Two strictly correlated electrons in a dome-shaped cloud with a dome-shaped core

In continuous three-dimensional space, two electrons have a density ρ that is the sum of a part ∝ √(1 − r²/4) for r < 2, holding 0.8, and a part ∝ (1 − r²/36)^(3/2) for r < 6, holding 1.2. Pairs at distance d repel with w = exp(−d/2)/d. V is the least mean repulsion of any plan, a joint distribution of the two positions with density ρ.

Bounds on the repulsion are rounded outwards (lower ones down, upper ones up). Gaps come from the printed numbers.

The distance is at most r₁ + r₂, with equality on opposite sides of the centre. Its mean is therefore at most ∫rρ ≈ 0.8·1.358 + 1.2·3.492 ≈ 5.277, and as w is falling and convex, V ≥ w(∫rρ) ≥ 0.0135. Convexity also makes it best to match small radii with large ones, since swapping partners brings two distances closer together whenever one pair has both larger radii. With N(r) the mean number within r, the optimal plan has N(r₁) = t and N(r₂) = 2 − t, for t uniform in (0, 1). The two radii meet at r = 2.30.

To bound its energy, cut t into K equal slices. Since w is convex, a pair's mean repulsion in a slice is at least w at its mean distance (Jensen), and at most the chord of w there, drawn across all distances that the positions' ranges allow (w at the least, if they are unbounded). For K = 5, with the chords from unrounded radii:
t | inner radius | outer radius | mean distance | repulsion ≥ | ≤
0 to 0.2 | 0 to 1.05 | 4.68 to 6.00 | 0.7787 + 5.098 | 0.00901 | 0.01232
0.2 to 0.4 | 1.05 to 1.35 | 4.09 to 4.68 | 1.209 + 4.375 | 0.01097 | 0.01151
0.4 to 0.6 | 1.35 to 1.59 | 3.56 to 4.09 | 1.471 + 3.827 | 0.01334 | 0.01385
0.6 to 0.8 | 1.59 to 1.81 | 3.00 to 3.56 | 1.695 + 3.287 | 0.01662 | 0.01732
0.8 to 1 | 1.81 to 2.30 | 2.30 to 3.00 | 1.9755 + 2.6696 | 0.02110 | 0.02317

Averaging over the slices, with the last upper bound standing for V in gap/V:
K | V ≥ | V ≤ | gap/V | time
1 | 0.0135 | 0.0703 | 399% | <0.01 s
2 | 0.0140 | 0.0228 | 62% | <0.01 s
5 | 0.014208 | 0.015634 | 10% | 0.01 s
20 | 0.014237 | 0.014345 | 0.76% | 0.04 s
100 | 0.0142396 | 0.0142452 | 0.039% | 0.2 s
500 | 0.01423969 | 0.01424001 | 0.0022% | 1 s

The dual certificate is the Kantorovich potential u, with u′(r) = w′(r + f), where f is the partner's radius, and u(∞) = 0. Then u(r₁) + u(r₂) − w(d) is greatest on the plan, where it equals 0.0631, so V = ∫ρu − 0.0631. Uncertified values:
r | N(r) | f | w(r + f) | u(r) | u(f)
0.38 | 0.010 | 5.65 | 0.0081 | 0.0610 | 0.0102
0.65 | 0.050 | 5.30 | 0.0086 | 0.0595 | 0.0121
0.95 | 0.151 | 4.85 | 0.0095 | 0.0577 | 0.0149
1.2 | 0.291 | 4.40 | 0.0109 | 0.0560 | 0.0179
1.4 | 0.439 | 3.99 | 0.0125 | 0.0544 | 0.0212
1.6 | 0.613 | 3.53 | 0.0150 | 0.0525 | 0.0256
1.7 | 0.705 | 3.276 | 0.0167 | 0.0514 | 0.0284
1.9 | 0.878 | 2.75 | 0.0210 | 0.0488 | 0.0353
2.5 | 1.050 | 2.07 | 0.0223 | 0.0393 | 0.0461
3.3 | 1.304 | 1.69 | 0.0165 | 0.0281 | 0.0515
4.1 | 1.603 | 1.35 | 0.0120 | 0.0203 | 0.0549
4.8 | 1.836 | 0.977 | 0.0096 | 0.0152 | 0.0575